OH⁸⁺ at a bond length of 1, 2pσ state: a lower bound for an excited state, by cutting at its nodes

An electron moves around two fixed nuclei on the z axis: A, of charge 8, at z = −0.5, and B, of charge 1, at z = 0.5. Its distances are a from A and b from B. In atomic units, without the constant Coulomb energy between A and B,
  H = −∇²/2 + V, with V = −8/a − 1/b.
Use the prolate spheroidal coordinates λ = a + b and μ = a − b, and let p = λ² − μ², so that λ ≥ 1, −1 ≤ μ ≤ 1 and V = 14μ/p − 18λ/p. The eigenfunctions with angular momentum 0 about the axis can be taken to be a function of λ times a function of μ. E is the energy of the one with no nodes in λ and one node in μ, named here by its united-atom limit. Numerically, E ≈ −9.48394 (computed). The task is to prove E ≥ −9.5 without a basis set.

On functions of λ and μ, 0.5p(H + 9.5) acts as the sum of
  L = −(λ² − 1)∂²/∂λ² − 2λ∂/∂λ + 4.75λ² − 9λ and
  M = −(1 − μ²)∂²/∂μ² + 2μ∂/∂μ + 7μ − 4.75μ².
Let F be L's eigenvalue with no nodes, and G be M's with one node. If −9.5 is replaced by a higher energy, F + G falls, because p > 0, and it vanishes at E. So the claim is that F + G ≥ 0. Numerically F ≈ −1.0859 and G ≈ 1.0976, so the two lower bounds can afford to lose 0.0117 between them.

To bound an eigenvalue with n nodes, cut the range at any n points. Vanishing there is n conditions, so by the min–max principle the eigenvalue is at least the lowest of the pieces' own lowest eigenvalues, for functions that vanish at the cuts. Nothing is lost if the cuts are at the true nodes. By Barta's inequality, a piece's lowest eigenvalue is at least the infimum of w = Lφ/φ, or Mφ/φ, for any smooth φ that is positive inside it. Take φ to be exp(−S) times a factor that vanishes at the cuts, with separate coefficients in S on each piece. Each round works on one variable, and first tries moving its cuts, if any are free to move. If there are none, or that wins back too little of the loss, it adds a term instead. The terms to try are drawn at random from a short list, with some constants sized from the computed mean of λ. They are judged by the total over the pieces, since moving the cuts can share out a gain. Optimized values are only computed. The losses come from the printed numbers, as does the final percentage, which is rounded up.

λ needs no cut.
On λ ≥ 1, with φ = exp(−αλ),
  w = −α²(λ² − 1) + (2α − 9)λ + 4.75λ².
The best choice is α ≈ 1.62, for which inf w ≈ −1.278.

First cut μ at the node of the united atom's spherical harmonic, μ = 0.
On −1 ≤ μ ≤ 0, with φ = −μ exp(−αμ),
  w = 2α(1 − μ²)/μ + 2 − α²(1 − μ²) + (7 − 2α)μ − 4.75μ².
The best choice is α ≈ 0.000, for which inf w ≈ −9.7.
On 0 ≤ μ ≤ 1, with φ = μ exp(−αμ),
  w = 2α(1 − μ²)/μ + 2 − α²(1 − μ²) + (7 − 2α)μ − 4.75μ².
The best choice is α ≈ 0.094, for which inf w ≈ 4.1.

Round 1. The bounds lose 0.19 on F and 11 on G, so work on G. The lowest piece is −1 ≤ μ ≤ 0. A piece's level rises as it shrinks, so adjust the cut numerically, towards equal bounds. Rounded, the new cut is at μ = −0.754, and inf w on the pieces is −0.13 and −0.10.

Round 2. The bounds lose 0.19 on F and 1.2 on G, so work on G. An attempt to move the cut gains little. The piece whose bound is furthest below its own computed level is −0.754 ≤ μ ≤ 1, where the best S is about 1.75μ, for which w is 0.8, 1.4, 1.6, 1.2 and 0.2 at μ = −0.7, −0.3, 0.1, 0.5 and 0.9. Try another term in S:
  term | inf w on each piece
  μ³ | 0.04, 0.31
  μ⁶ | 0.03, 0.65
  ln(1 + μ²) | 0.02, 0.93
Keep ln(1 + μ²), which has the highest total, so that S = αμ + β ln(1 + μ²).

Round 3. The bounds lose 0.19 on F and 1.1 on G, so work on G. The lowest piece is −1 ≤ μ ≤ −0.754. A piece's level rises as it shrinks, so adjust the cut numerically, towards equal bounds. Rounded, the new cut is at μ = −0.77, and inf w on the pieces is 0.799 and 0.814.

Round 4. The bounds lose 0.19 on F and 0.30 on G, so work on G. An attempt to move the cut gains little. The piece whose bound is furthest below its own computed level is −0.77 ≤ μ ≤ 1, where the best S is about 1.593μ − 0.31 ln(1 + μ²), for which w is 0.98, 0.82, 1.14, 1.76 and 1.19 at μ = −0.7, −0.3, 0.1, 0.5 and 0.9. Try another term in S:
  term | inf w on each piece
  ln(2 − μ) | 0.813, 1.128
  μ³ | 0.813, 0.907
  μ⁶ | 0.813, 1.011
Keep ln(2 − μ), which has the highest total, so that S = αμ + β ln(1 + μ²) + γ ln(2 − μ).

Round 5. The bounds lose 0.19 on F and 0.28 on G, so work on G. The lowest piece is −1 ≤ μ ≤ −0.77. A piece's level rises as it shrinks, so adjust the cut numerically, towards equal bounds. Rounded, the new cut is at μ = −0.77514, and inf w on the pieces is 1.0830 and 1.0828.

Round 6. The bounds lose 0.19 on F and 0.015 on G, so work on F. The best S is about 1.62λ, for which w is −1.01, −1.27, −0.65, 7.61 and 48.62 at λ = 1, 1.3, 1.9, 3.4 and 6.2. Try another term in S:
  term | inf w
  λ² | not tried, as it would send w to −∞ for large λ
  1/(2 + λ) | −1.0873
  ln(1 + λ) | −1.1020
  1/λ | −1.1358
Keep 1/(2 + λ), so that S = αλ + β/(2 + λ).

Round 7. The bounds lose 0.0014 on F and 0.015 on G, so work on G. An attempt to move the cut gains little. The piece whose bound is furthest below its own computed level is −0.77514 ≤ μ ≤ 1, where the best S is about 2.5208μ + 0.021 ln(1 + μ²) + 1.48 ln(2 − μ), for which w is 1.341, 1.083, 1.099, 1.088 and 1.141 at μ = −0.7, −0.3, 0.1, 0.5 and 0.9. Try another term in S:
  term | inf w on each piece
  μ² | 1.0830, 1.0934
  ln(2 + μ) | 1.0830, 1.0932
  μ⁴ | 1.0830, 1.0930
  1/(2 + μ) | 1.0830, 1.0924
Keep μ², which has the highest total, so that S = αμ + β ln(1 + μ²) + γ ln(2 − μ) + δμ².

Round 8. The bounds lose 0.0014 on F and 0.015 on G, so work on G. The lowest piece is −1 ≤ μ ≤ −0.77514. A piece's level rises as it shrinks, so adjust the cut numerically, towards equal bounds. Rounded, the new cut is at μ = −0.7753, and inf w on the pieces is 1.0917 and 1.0916.

The bounds are now about −1.0873 and 1.0916, whose sum is safely positive. So it is enough to prove F ≥ −1.09 and G ≥ 1.09. On each piece, try subsets of the terms, and keep the fewest that leave room for rounding. Round their coefficients one at a time, optimizing the rest again. With these rounded coefficients, each piece's inequality is one for a polynomial on an interval, and is proved by Bernstein subdivision:
  λ ≥ 1: φ = exp(−S) with S = 2.07λ + 4.4/(2 + λ) gives w ≥ −1.09
  −1 ≤ μ ≤ −0.7753: φ = (−0.7753 − μ) exp(−S) with S = 2.3038μ + ln(2 − μ) gives w ≥ 1.09
  −0.7753 ≤ μ ≤ 1: φ = (0.7753 + μ) exp(−S) with S = 2.6172μ + 1.68 ln(2 − μ) + 0.044μ² gives w ≥ 1.09
Hence F + G ≥ 0, and E ≥ −9.5, which is within 0.17% of the computed E.